Sturmian bounds for HeH₄⁵⁺ as a crossed bow tie

Nucleus 1 (charge 2) is at (0,0,0); nuclei 2,3 (charge 1) are at height z = 2.4, 1 from the z axis, at azimuths 0° and 180°; nuclei 4,5 (charge 1) are at height z = −2.4, 1 from the z axis, at azimuths 90° and 270°. They are held fixed. An electron in ℝ³, at distances r₁, …, r₅ from them, has H = −½Δ − 2/r₁ − 1/r₂ − 1/r₃ − 1/r₄ − 1/r₅ in atomic units. We enclose its ground energy E.

Bounds are rounded outwards (lower ones down, upper ones up), and the ratios Mv/v up for E's lower bound and down for its upper one. Gaps and percentages of −E come from the printed bounds.

The point group D₂d makes the sites within {2–5} equivalent. The table gives the distances Rᵢⱼ, the potential of the other charges Zⱼ, and ⟨H⟩ (rounded up) in each nucleus's own 1s orbital. Distances, overlaps and matrices are shown rounded, but used unrounded.
site | to 1 | to 2 | to 3 | to 4 | to 5 | Σ Zⱼ/Rᵢⱼ | 1s energy
1 | 0 | 2.6 | 2.6 | 2.6 | 2.6 | 1.54 | −3.53
2 | 2.6 | 0 | 2 | 5.004 | 5.004 | 1.67 | −2.12
Site 1 gives E ≤ −3.53, and merging all 6 units of charge gives E ≥ −18.

In the inner product of −½Δ + k²/2, k/rᵢ = Σₙ Pᵢₙ/n, where Pᵢₙ projects on the n² Sturmians of shell n about site i (hydrogen orbitals, all with exponent k). So H ≥ −k²/2 exactly when K = Σ ZᵢPᵢₙ/n is at most k (Birman–Schwinger). Past shell N, replacing 1/n by 1/(N+1) raises K and gives a lower bound on E, while replacing it by 0 gives an upper bound. As Σₙ Pᵢₙ = 1, either leaves a finite matrix.

For N = 1, K ≤ 3 + ½Σ ZᵢPᵢ₁, and that sum's nonzero eigenvalues are those of Mᵢⱼ = S(Rᵢⱼ)Zⱼ, with the overlap S(R) = (1+kR)e^(−kR). For a positive v, the top one lies between the least and greatest (Mv)ᵢ/vᵢ (Collatz–Wielandt). At k = 4.1, S(2) = 0.0025 and the rest are under 0.0005. With v = 1 the greatest ratio is 2.002. So K ≤ 3 + 2.002/2 ≤ 4.1, and E ≥ −8.405.
For the upper bound, K ≥ Σ ZᵢPᵢ₁. At k = 2, S(2) = 0.092, S(2.6) = 0.034 and the rest are under 0.0005. Here are M, with its columns summed over equivalent sites, and a v:
M | 1 | 2–5 | v | Mv/v
1 | 2 | 0.137 | 14 | 2.009
2 | 0.068 | 1.093 | 1 | 2.050
So K reaches 2.009 ≥ 2, and E ≤ −2.

More shells, with k tuned, give these bounds in interval arithmetic. Only functions invariant under D₂d are needed, as the ground state is positive.
N | functions | tail 6/(N+1) | lower | upper | gap/(−E) | time
1 | 2 | 3 | −8.01 | −2.01 | 170% | 10 ms
2 | 6 | 2 | −5.56 | −2.15 | 97% | 8 ms
3 | 14 | 3/2 | −4.52 | −2.50 | 57% | 9 ms
4 | 27 | 6/5 | −4.01 | −2.88 | 32% | 10 ms
6 | 74 | 6/7 | −3.70 | −3.34 | 10% | 20 ms
8 | 156 | 2/3 | −3.62 | −3.44 | 5.1% | 40 ms
12 | 467 | 6/13 | −3.567 | −3.508 | 1.7% | 0.3 s
16 | 1040 | 6/17 | −3.554 | −3.525 | 0.82% | 1.9 s
20 | 1955 | 2/7 | −3.549 | −3.533 | 0.45% | 7.5 s
From N = 12 to 20 the gap falls like N^−2.6. The upper bound passes site 1's −3.53 by N = 20. An uncertified Ritz calculation in 224 Gaussians gives −3.543.

A cut only misprices the weight beyond it. Here, uncertified, are the N = 20 trial state's weights ⟨Pᵢₙ⟩ in percent, the Gaussians' ⟨1/rᵢ⟩ = −∂E/∂Zᵢ, and the same derivative of the N = 2 lower bound.
site | n=1 | 2 | 3 | 4 | 5 | 6 | 7 | n>7 | ⟨1/rᵢ⟩ | at N=2
1 | 91.3 | 8.1 | 0.5 | 0.1 | <0.1 | <0.1 | <0.1 | <0.1 | 1.99 | 3.33
2 | 0.2 | 1.2 | 6.7 | 19.8 | 26.4 | 15.1 | 7.7 | 22.9 | 0.387 | 1.11
So ⟨−½Δ⟩ ≈ −3.543 + 2×1.99 + 4×0.387 ≈ 2.0. Cutting only some sites from 12 shells to 2 drops the lower bound from −3.567 to −5.557 for {2–5} (56% of −E) and −3.567 for {1} (the same to these digits).

Changing the charge of {1}, at N = 12:
charge | E
0.5 | [−1.7785, −1.7693]
1 | [−2.1129, −2.1056]
1.5 | [−2.691, −2.669]
2 | [−3.567, −3.508]
2.5 | [−4.72, −4.59]
3 | [−6.13, −5.91]
E is concave in it, with slope −⟨1/r₁⟩. So the chords from 2 to 1.5 and 2.5 prove 1.6 ≤ ⟨1/r₁⟩ ≤ 2.43.